Weighted Anderson clusters for a spin-(1, ½, 1) Heisenberg strip with three sites, one triangle and one square per cell

Each cell n ∈ ℤ has spins aₙ, bₙ and cₙ of lengths 1, ½ and 1 (ħ = 1), and

H = Σₙ [aₙ·bₙ + bₙ·aₙ₊₁ + 0.5 (aₙ·cₙ + cₙ·aₙ₊₁ + bₙ·bₙ₊₁)].

Bound the ground-state energy per cell, e, by sharing each coupling among its copies in a finite cluster, equally and then optimally.

Gaps come from the printed, rounded bounds.

If the translates of K add up to H, then e is at least K's lowest level. All bounds are verified and rounded outwards. On the consecutive sites a₁, b₁, c₁, a₂, b₂ (written a₁…b₂), equal shares give

K = (1/2) (a₁·b₁ + a₂·b₂ + a₁·c₁ + c₁·a₂ + b₁·b₂) + b₁·a₂.

For total spin 0, with a₁ + b₁ and a₁ + b₁ + c₁ of lengths (½, ½), (3/2, ½), (½, 3/2) or (3/2, 3/2), the matrix is [[−175/72, −5√2/9, 2√2/9, √10/18], [−5√2/9, −89/72, −1/18, √5/9], [2√2/9, −1/18, −29/72, −4√5/9], [√10/18, √5/9, −4√5/9, −67/72]]. The sectors of K begin at −2.931 for total spin 0 (4 multiplets), −2.637 for 1 (9), −1.757 for 2 (8), −0.290 for 3 (4) and 2.125 for 4 (1). So e ≥ −2.931.

The lowest multiplet has ⟨a₁·b₁⟩ = −0.66 and ⟨a₂·b₂⟩ = −0.88. To first order, moving part of a positive coupling to a copy with a higher mean raises the level. Optimizing and rounding gives

K = 0.8 a₁·b₁ + 0.2 a₂·b₂ + b₁·a₂ + 0.5 a₁·c₁ + 0.5 c₁·a₂ + 0.5 b₁·b₂.

For total spin 0, with a₁ + b₁ and a₁ + b₁ + c₁ of lengths (½, ½), (3/2, ½), (½, 3/2) or (3/2, 3/2), the matrix is [[−175/72, −5√2/9, 2√2/9, √10/18], [−5√2/9, −283/360, −1/18, √5/9], [2√2/9, −1/18, −307/360, −4√5/9], [√10/18, √5/9, −4√5/9, −67/72]]. The sectors of K begin at −2.8844 for total spin 0, −2.865 for 1, −1.997 for 2, −0.546 for 3 and 2.125 for 4. So e ≥ −2.885.

Matrix-product states of bond dimension χ give e ≤ −2.317 (χ = 2), −2.484 (χ = 4), −2.500 (χ = 8) and −2.501 (χ = 16 to 48). For 8 of the 15 clusters tried, picked by their results, the table has the lower bound with equal shares, that level's total spin, and the bound with optimized shares. A gap is the distance to −2.501 as a fraction of |e| ≈ 2.501.

cluster | spins | states | equal shares | total spin | gap | optimized | gap | time
b₁…c₂ | 5 | 108 | −2.618 | 2 | 4.7% | −2.618 | 4.7% | 0.02 s
a₁…c₂ | 6 | 324 | −2.674 | 1 | 6.9% | −2.588 | 3.5% | 0.05 s
b₁…a₃ | 6 | 324 | −2.674 | 1 | 6.9% | −2.588 | 3.5% | 0.05 s
c₁…b₃ | 6 | 324 | −2.816 | 1 | 13% | −2.770 | 11% | 0.04 s
b₁…b₃ | 7 | 648 | −2.676 | 3/2 | 7.0% | −2.574 | 2.9% | 0.1 s
b₁…c₃ | 8 | 1944 | −2.565 | 5/2 | 2.6% | −2.543 | 1.7% | 0.2 s
a₁…c₃ | 9 | 5832 | −2.615 | 3/2 | 4.6% | −2.539 | 1.5% | 0.4 s
c₁…c₄ | 10 | 17496 | −2.585 | 5/2 | 3.4% | −2.536 | 1.4% | 1 s

So −2.536 ≤ e ≤ −2.501. The lower bound comes from the row c₁…c₄, whose shares are listed below. The cluster c₁…b₃, which cuts b₁·a₂, a₁·c₁, b₁·b₂ on the left and b₃·a₄, a₃·c₃, b₃·b₄ on the right, leaves an optimized gap of 0.269, which is 3.1 times the 0.087 of a₁…c₂, which cuts b₀·a₁, c₀·a₁, b₀·b₁ on the left and b₂·a₃, c₂·a₃, b₂·b₃ on the right. On b₁…c₃ optimizing gains 0.022. With the rest kept equal, reweighting aₙ·bₙ and bₙ·aₙ₊₁ alone recovers 99.8% of the unrounded gain; aₙ·cₙ, cₙ·aₙ₊₁ and bₙ·bₙ₊₁ alone, 0.8% (separate gains need not add up).

On c₁…c₄, the rounded shares below, listed from left to right, prove e ≥ −2.536. At the optimum, some state of the lowest level gives all copies of a term one mean. The means are uncertified.

term | copies' means at equal shares | new shares | common mean at the optimum | trial state
aₙ·bₙ | −0.65, −0.56, −0.77 | 0.13, 0.55, 0.32 | −0.696 | −0.689
bₙ·aₙ₊₁ | −0.77, −0.80 | 0.46, 0.54 | −0.712 | −0.689
aₙ·cₙ | −1.35, −1.20, −1.12 | 0.01, 0.27, 0.22 | −1.234 | −1.219
cₙ·aₙ₊₁ | −1.41, −1.20, −1.11 | 0.02, 0.25, 0.23 | −1.226 | −1.219
bₙ·bₙ₊₁ | 0.16, 0.23 | 0.17, 0.33 | 0.205 | 0.191

With coupling J on aₙ·cₙ, cₙ·aₙ₊₁ and bₙ·bₙ₊₁, the cluster a₁…b₂ has these rounded best shares. The upper bounds use χ ≤ 16.

J | equal-share bound | shares of aₙ·bₙ | e ≥ | e ≤
0.25 | −2.265 | 0.9, 0.1 | −2.191 | −1.951
0.75 | −3.607 | 0.7, 0.3 | −3.579 | −3.070
1 | −4.287 | 0.58, 0.42 | −4.276 | −3.651
1.5 | −5.911 | 0.2, 0.8 | −5.694 | −5.004